Raising a lower bound one Pauli string at a time: one B–C σ bond and one C–C π bond of vinylborane with its H4–C1–C2–B dihedral at 0°

Vinylborane (C₂H₅B, SMILES C=CB, with its heavy atoms numbered from the left), with its H4–C1–C2–B dihedral at 0°. Bond lengths in Å: C1–C2 1.33; C2–B 1.54. We keep 4 electrons in 4 localized RHF/6-31G* orbitals, and freeze the other 18. Filled in the mean field: 1 = σ(C2–B), 2 = π(C1–C2). Empty: 3 = π*(C1–C2), 4 = σ*(C2–B).

We keep only the states in which each of the orbital pairs (1, 4) and (2, 3) holds one up and one down electron. Each electron is then a qubit, which is 0 in the first orbital of its pair and 1 in the second. Qubits 1 and 2 are the pairs' up electrons, and 3 and 4 their down electrons. Leaving out states can only raise the energy, so a lower bound for these qubits is not one for the whole active space. In Pauli strings, with rounded coefficients in millihartree and without its constant or any very small terms, H is defined as the average of this sum and its image under the exchange of qubits 1 ↔ 3 and 2 ↔ 4:
11 X1 − 918 Z1 + 29 X2 − 339 Z2 − 52 X1X2 − 10 X1Z2 + 4 Y1Y2 − 2 Z1Z2 + 128 X1X3 + 20 X1Z3 + 16 Z1Z3 − 80 X1X4 − 20 X1Z4 − 13 Z1X4 + 129 X2X4 − 17 X2Z4 + 8 Z2Z4

E₀ is the lowest eigenvalue of this H. Its energy is linear in the moments, the expectation values of Pauli strings. As H is real, we can take the state to be real, so that strings with an odd number of Y's have moment zero. We also average the state over the exchange, so that a string and its image have the same moment. Minimizing ⟨H⟩ over all values of the moments that meet a chosen set of necessary conditions is a semidefinite program, and gives a lower bound (the moment or sum-of-squares hierarchy, or bootstrap).

The conditions that we impose are:
- Box bounds: every moment is within ±1.
- The square O†O has ⟨O†O⟩ ≥ 0 for every real combination O of the operators in a chosen basis, so that their moment matrix ⟨A†B⟩ is positive semidefinite. The basis can hold 1 and any string on one or two qubits, times i if it has an odd number of Y's. Products follow from X² = Y² = Z² = 1, XY = iZ, YZ = iX and ZX = iY. A moment enters the program when it first appears in H or in a condition, so a larger basis can bring new unknowns. So we test a candidate on the known part of its matrix, leaving out the operators whose products with it are new moments.

This H is small enough to diagonalize, so we do that first. To make a trial state, we take the main kets of the exact lowest state, and optimize and round their amplitudes. This trial state, which we don't normalize, gives an upper bound. Its kets give the qubits in order, with Z = 1 on 0 and Z = −1 on 1.
ψ = 200|0000⟩ − 36|0101⟩ − 14|1010⟩ + 5|0110⟩ + 5|1001⟩ + 3|1111⟩ + 2|1100⟩ + 2|0011⟩
Its energy is U ≈ −1269.481, and its correlation energy, counted from its first ket, is 34. By the gap we mean U minus the lower bound, and by a gain or loss a rise or fall of the lower bound. We also use E₀ to judge our progress and decide when to stop.

We start with these operators in the basis:
Basis: 1, Z1, Z2, Z3, Z4, X1X2, X1X3, X1X4, X2X3, X2X4, X3X4
The bound is then −1393.5.

At each step we look for single operators or small groups that would rule out the current minimizer, and shortlist them, mainly by cheap estimates that use ψ. We try each candidate by solving again, and keep the one that raises the bound most per operator. Those that we show or work through are picked afterwards: the winner, and a sample that favours large gains and violations. Choices are made before rounding, and ties or very near ties are broken arbitrarily. Gains, losses and computed bounds follow from the rounded gaps, so a very small gain or loss shows as zero. Moments, matrix entries, weights and other diagnostics are each rounded from unrounded values, so they can disagree in the last digits, or show as zero when small. Numbers are computed in floating point unless they are called proved. Proved bounds are rounded outwards, and the windows between them come from the printed numbers, as do percentages. By the minimizer we mean the optimal moments, taken near their analytic centre if they aren't unique.

The dual solution is a certificate: it writes ⟨H⟩ as the bound plus nonnegative terms, such as weighted squares. A term's slack is its value in ψ, so the slacks add up to the gap and show where the bound, or ψ, falls short. In a tight certificate, an operator's square can therefore have a large weight only if the operator nearly annihilates ψ. A certificate's split into squares isn't unique, so squares that we quote in different places can come from different splits. In tables, O combines the new operators, and perhaps some already in the basis, so that its square has a negative average at the minimizer.

Step 1. The gap is 124.0. We try 50 candidates, and show 6.
Terms with most slack, taking at most one from each block: 29(1 + ⟨X2⟩) has 29; 20(1 + ⟨X1Z3⟩) has 20.
The off-diagonal moments that lower the minimizer's energy most, relative to ψ, are ⟨X2⟩ = −1 (0.00 in ψ; coefficient 29 in ⟨H⟩, counting every term with this moment), ⟨X1Z3⟩ = −1 (0.00 in ψ; coefficient 20 in ⟨H⟩) and ⟨X1Z4⟩ = 1 (0.00 in ψ; coefficient −20 in ⟨H⟩).
add | O | ⟨O†O⟩ | in ψ | gain
X1 | X1 − Z2 + Z3 | −2.9 | 1.1 | 69.4
X2 | X2 − Z3 + 1 | −3.0 | 1.0 | 61.5
X3 | Z1 + X3 − Z4 | −2.9 | 1.1 | 69.4
X4 | Z1 − X4 − 1 | −3.0 | 1.0 | 61.5
iZ1Y3 | Z3 − 0.7 Z1 + 0.7 iZ1Y3 | −0.82 | 0.58 | 19.0
iY1Z4 | Z1 − 0.7 Z3 − 0.7 iY1Z4 | −0.82 | 0.58 | 18.7
We keep X1.

Step 2. The gap is 54.6. We try 50 candidates, and show 7.
Terms with most slack: the square of X1 − 0.86 Z4 + 0.72 X1X2 + 0.8 + … with weight 11 has 20; 17(1 − ⟨X2Z4⟩) has 17.
Off the diagonal, the energy is lowered most by ⟨X2Z4⟩ = 1 (0.00 in ψ; coefficient −17 in ⟨H⟩), ⟨X2⟩ = −0.49 (0.00 in ψ; coefficient 29 in ⟨H⟩) and ⟨Z1X4⟩ = 1 (0.00 in ψ; coefficient −13 in ⟨H⟩).
The minimizer has ⟨X1X2X4⟩ = 0.43 (0.00 in ψ; coefficient 0 in ⟨H⟩) and ⟨Z1Z3⟩ = 0.99. For O = X1 + 0.9 iY1Z3 − 0.4 X2X4,
⟨O†O⟩ = 1.97 − 1.8⟨Z1Z3⟩ − 0.8⟨X1X2X4⟩ = 1.970 − 1.782 − 0.344 = −0.156, against 0.18 in ψ.
Adding iY1Z3 would bring in the new moments ⟨Y1X2Y3⟩ and ⟨Z1X2Z3⟩. It gains 3.5.
Other candidates:
add | O | ⟨O†O⟩ | in ψ | gain
iY1 | iY1 + 0.8 X1 + 0.8 X1X4 | −1.5 | 0.70 | 22.5
X2 | Z3 − 0.8 X2 − 0.8 | −1.5 | 0.70 | 42.4
iY3 | iY3 + X2X3 − 0.9 Z1 + 0.9 Z3 | −0.19 | 1.9 | 2.3
X4 | Z1 − 0.8 X4 − 0.8 | −1.5 | 0.70 | 42.3
Z1X3 | Z1X3 − X3X4 − 0.8 Z3 + 0.9 | −0.13 | 2.0 | 1.2
iX3Y4 | Z3 − 0.7 Z1 − 0.7 iX3Y4 | −0.81 | 0.54 | 4.4
We keep X2.

Step 3. The gap is 12.18. We try 51 candidates, and show 9.
(a) The minimizer has ⟨X1Z2⟩ = 0.35 (0.00 in ψ; coefficient −10 in ⟨H⟩) and ⟨Z1⟩ = 0.990. For O = Z3 + 0.4 X3Z4 − 1.1,
⟨O†O⟩ = 2.37 − 2.2⟨Z1⟩ − 0.88⟨X1Z2⟩ = 2.370 − 2.178 − 0.308 = −0.116, against 0.19 in ψ.
Adding X3Z4 would bring in the new moments ⟨X1Z2Z3⟩, ⟨X1Z2Z4⟩ and ⟨X1X2X3Z4⟩. It gains 4.11.
(b) The minimizer has ⟨Y1Y2⟩ = −1 (−0.03 in ψ; coefficient 4 in ⟨H⟩), ⟨Z2Z4⟩ = 1.00 and ⟨X1X2Z4⟩ = 0.01. For O = Z4 − iY3X4 − 0.6 Z2 − 0.6 X3X4,
⟨O†O⟩ = 2.72 + 2⟨Y1Y2⟩ − 1.2⟨Z2Z4⟩ − 1.2⟨Z1⟩ + 0.72⟨X1X2Z4⟩ = 2.72 − 2.00 − 1.20 − 1.19 + 0.01 = −1.66, against 0.29 in ψ.
Adding iY3X4 gains 9.35.
Gains from other candidates: iY1Z2 → 8.63; iX1Y3 → 0.73; iY1Z3 and iY2Z3 → 10.04; iY1Z4 → 5.88; X2Z4 → 4.27; iX3Y4 → 8.65; Z3X4 → 0.38.
We keep iY3X4. To see why iY3X4 and X3X4 go together, note that iY3X4|0000⟩ = −X3X4|0000⟩. So this ket of ψ is annihilated by iY3X4 + X3X4. Its square averages to 0.023 in ψ, against 1.0 for iY3X4 alone. The new certificate has iY3X4 in the square of X3X4 + 0.99 iY3X4 + 0.13 X1X4 + 0.09 + …, with weight 119.

If a square averages to −v at the minimizer, forcing it up to zero should raise the bound by about kv²/2, where k is its stiffness. A new operator often gains more than that, since it allows other squares too. One extra solve gives the stiffness of every square: 1/k = gᵀ(∇²Φ)⁻¹g, where g is the gradient of that average with respect to the independent moments, and Φ = −μ Σ log det is the interior-point solver's barrier, summed over the blocks and scalar inequalities, at the central path's point with μ = gap/200. These estimates can be a poor guide, so we leave them out at steps where box bounds account for much of the gap, and out of a step's table, or its set of worked examples, if that has an estimate far above the gap.

Step 4. The gap is 2.828. We try 51 candidates, and show 10.
(a) The minimizer has ⟨X1Z2⟩ = 0.137 (0.00 in ψ; coefficient −10 in ⟨H⟩) and ⟨Z1Z3⟩ = 0.9955. For O = Z1 − Z3 + 0.1 iY3Z4,
⟨O†O⟩ = 2.01 − 2⟨Z1Z3⟩ − 0.2⟨X1Z2⟩ = 2.0100 − 1.9910 − 0.0274 = −0.0084, against 0.016 in ψ.
Adding iY3Z4 would bring in 4 new moments, and give the enlarged matrix the lowest eigenvalue −0.0090, whose eigenvector's square has stiffness 7600, which suggests a gain of 0.31. It gains 0.496.
(b) The minimizer has ⟨Z1Z2⟩ = 0.92 and ⟨X1Z3⟩ = −0.01. For O = X1 + iY1Z3 − 0.6 Z2 + 0.5 Z1,
⟨O†O⟩ = 2.61 − 2⟨Z1Z3⟩ − 1.2⟨X1Z2⟩ + ⟨X1Z3⟩ − 0.6⟨Z1Z2⟩ = 2.610 − 1.991 − 0.164 − 0.010 − 0.552 = −0.107, against 0.060 in ψ.
Adding iY1Z3 would bring in the new moments ⟨Y1X2Y3⟩ and ⟨Z1X2Z3⟩, and give eigenvalue −0.077 and stiffness 610, so we expect 1.8. It gains 1.568.
Gains from other candidates: iY1 → 1.532; X3 → 0.673; X1Z2 → 0.774; iY1Z2 → 0.726; X1Z3 → 0.251; iY1Z4 → 1.366; Z2X4 → 0.912; X3Z4 → 0.668.
We keep iY1Z3. The new certificate has iY1Z3 in the square of Z1 − 0.98 Z4 + 0.56 X2X4 + 0.18 iY1Z3 + …, with weight 52, and its cross terms with iY1Z3 supply 19 of the coefficient 20 of ⟨X1Z3⟩ in ⟨H⟩.

Step 5. The gap is 1.260. We try 51 candidates, and show 8.
Terms with most slack: the square of Z4 + 0.75 Z3 + 0.51 X3X4 − 1.49 + … with weight 64 has 1.20.
The minimizer has ⟨X2Z4⟩ = 0.155 (0.00 in ψ; coefficient −17 in ⟨H⟩), ⟨Z1X2⟩ = 0.029, ⟨Z1Z2⟩ = 0.92 and ⟨Z2Z4⟩ = 0.983. For O = iZ2Y4 + 0.9 X4 − 0.7 Z4 + 0.6 Z3,
⟨O†O⟩ = 2.66 − 1.8⟨Z2Z4⟩ − 1.4⟨X2Z4⟩ + 1.08⟨Z1X2⟩ − 0.84⟨Z1Z2⟩ = 2.660 − 1.769 − 0.217 + 0.031 − 0.773 = −0.068, against 0.087 in ψ.
Adding X4 and iZ2Y4 would bring in 4 new moments, and give eigenvalue −0.056 and stiffness 690, so we expect 1.1. They gain 1.063, and separately they gain 0.249 and 0.501.
Other candidates:
add | lowest eigenvector of the enlarged matrix | eigenvalue −v | eigenvector's square in ψ | k | kv²/2 | gain
iY2 | 0.6 Z4 − 0.4 X2 − 0.4 iY2 − 0.4 Z1 + … | −0.052 | 0.023 | 420 | 0.57 | 1.016
iX1Y2 | 0.6 Z2 − 0.5 X1X2 − 0.5 iX1Y2 − 0.2 + … | −0.0048 | 0.0058 | 1700 | 0.020 | 0.103
iZ1Y4 | 0.7 Z4 − 0.7 Z2 − 0.1 X2 − 0.06 iZ1Y4 + … | −0.0032 | 0.016 | 43000 | 0.22 | 0.142
iY2Z3 | 0.6 Z4 − 0.4 X2 − 0.4 Z2 − 0.3 iY2Z3 + … | −0.022 | 0.023 | 1600 | 0.39 | 0.569
X2Z4 | 0.6 Z4 + 0.4 X2Z4 − 0.4 X2 − 0.6 + … | −0.060 | 0.022 | 300 | 0.54 | 0.841
iY2Z4 | 0.5 iY2Z4 + 0.5 X2 + 0.4 Z1 − 0.4 Z2 + … | −0.056 | 0.0067 | 680 | 1.1 | 0.945
Z2X4, Z3X4 | 0.5 Z4 + 0.5 Z2X4 − 0.4 Z3X4 − 0.5 + … | −0.055 | 0.011 | 570 | 0.86 | 0.741
We keep iY2.

Step 6. The gap is 0.244. We try 45 candidates, and show 6.
add | eigenvector | −v | in ψ | k | kv²/2 | gain
Y1Y2 | 0.6 Z3 − 0.5 X1X2 − 0.5 Y1Y2 − 0.2 + … | −0.025 | 0.0007 | 490 | 0.15 | 0.060
Z1X4 | 0.5 X2 − 0.5 iY1Z3 − 0.5 X1 + 0.2 Z1X4 + … | −0.019 | 0.0026 | 1100 | 0.20 | 0.043
iX2Y3 | 0.5 Z4 − 0.5 X2X3 − 0.5 iX2Y3 − 0.2 + … | −0.0064 | 0.00095 | 1100 | 0.023 | 0.108
Z2X4 | 0.5 X1 + 0.5 iY1Z3 − 0.5 iY2 − 0.2 Z2X4 + … | −0.022 | 0.0022 | 930 | 0.23 | 0.042
Y3Y4 | 0.6 Z1 − 0.5 Y3Y4 + 0.3 iY3X4 − 0.3 X3X4 + … | −0.028 | 0.0006 | 580 | 0.23 | 0.057
Z3X4 | 0.5 X1 + 0.5 iY1Z3 − 0.5 X2 − 0.2 Z3X4 + … | −0.019 | 0.0024 | 1300 | 0.23 | 0.072
We keep iX2Y3. Note that iX2Y3|0000⟩ = −X2X3|0000⟩. So this ket of ψ is annihilated by iX2Y3 + X2X3. Its square averages to 0.023 in ψ, against 1.0 for iX2Y3 alone. The new certificate has iX2Y3 in the square of iX2Y3 + 0.98 X2X3 − 0.59 Z3 + 0.62 + …, with weight 221.

With 6 operators added, the bound is −1269.617 and the gap is 0.136. We stop here, because little is left to gain in this way.

Putting every allowed operator into the basis would leave a gap of 0.081.

To see which of the first 5 choices still matter, we take each out of the final basis in turn:
operators | gain when added | loss if removed now
X1 | 69.4 | 3.34
X2 | 42.4 | 25.64
iY3X4 | 9.35 | 3.99
iY1Z3 | 1.568 | 0.623
iY2 | 1.016 | 1.021

A cheaper search takes the candidate with the highest score per operator at each step, without trying the others. Let −v be the lowest eigenvalue that the candidate's block would have at the minimizer, and s the average in ψ of that eigenvector's square. From the same start, each score picks up to 6 operators, and stops sooner if it finds no candidate that fits. These are its picks, and the gap after each:
By the violation v: X1 → 54.6; X4 → 12.25; iY1X2 → 3.16; iY1 → 1.219; Z2X4 → 0.395; iY1X4 → 0.196.
By the relative violation v/(v + s): iY1X2 → 120.0; iY2X4 → 120.0; iY1X3 → 120.0; X2 → 51.5; iY2Z4 → 50.2; X2Z3 → 30.6.
By their product v²/(v + s): X1 → 54.6; X4 → 12.25; iY1X2 → 3.16; iY1Z3 → 1.305; iZ2Y4 → 0.358; iY2X3 → 0.205.
The search above left 0.136 after 6 operators.

The sum-of-squares certificate for the conditions that we chose, rounded to rational numbers and verified in exact arithmetic, proves E₀ ≥ −1269.618. These are some of its main squares:
weight | operator | slack
221 | iX2Y3 + 0.98 X2X3 − 0.59 Z3 + 0.62 + … | 0.067
118 | Z4 − 0.39 X2X4 + 0.12 Z3 − 1.11 + … | 0.036
116 | X3X4 + 0.98 iY3X4 + 0.3 Z1 − 0.6 + … | 0.028
33 | Z2 − 0.46 Z1 + 0.41 Z3 − 1.02 + … | 0.004
1.7 | Z1 − 0.75 Z3 − 0.15 X1 − 0.26 + … | 0.001
Note that X2X3|0000⟩ = −iX2Y3|0000⟩. So this ket of ψ is annihilated by X2X3 + iX2Y3. Its square averages to 0.023 in ψ, against 1.0 for X2X3 alone.
Note that Z4|0000⟩ = |0000⟩. So this ket of ψ is annihilated by Z4 − 1. Its square averages to 0.13 in ψ, against 1.0 for Z4 alone.
Note that X3X4|0000⟩ = −iY3X4|0000⟩. So this ket of ψ is annihilated by X3X4 + iY3X4. Its square averages to 0.023 in ψ, against 1.0 for X3X4 alone.

With the trial state, we have proved −1269.618 ≤ E₀ ≤ −1269.481, a window of 0.137, or 0.40% of ψ's correlation energy. Our earlier diagonalization gave E₀ ≈ −1269.563, so the lower bound is off by 0.055 and the upper by 0.082.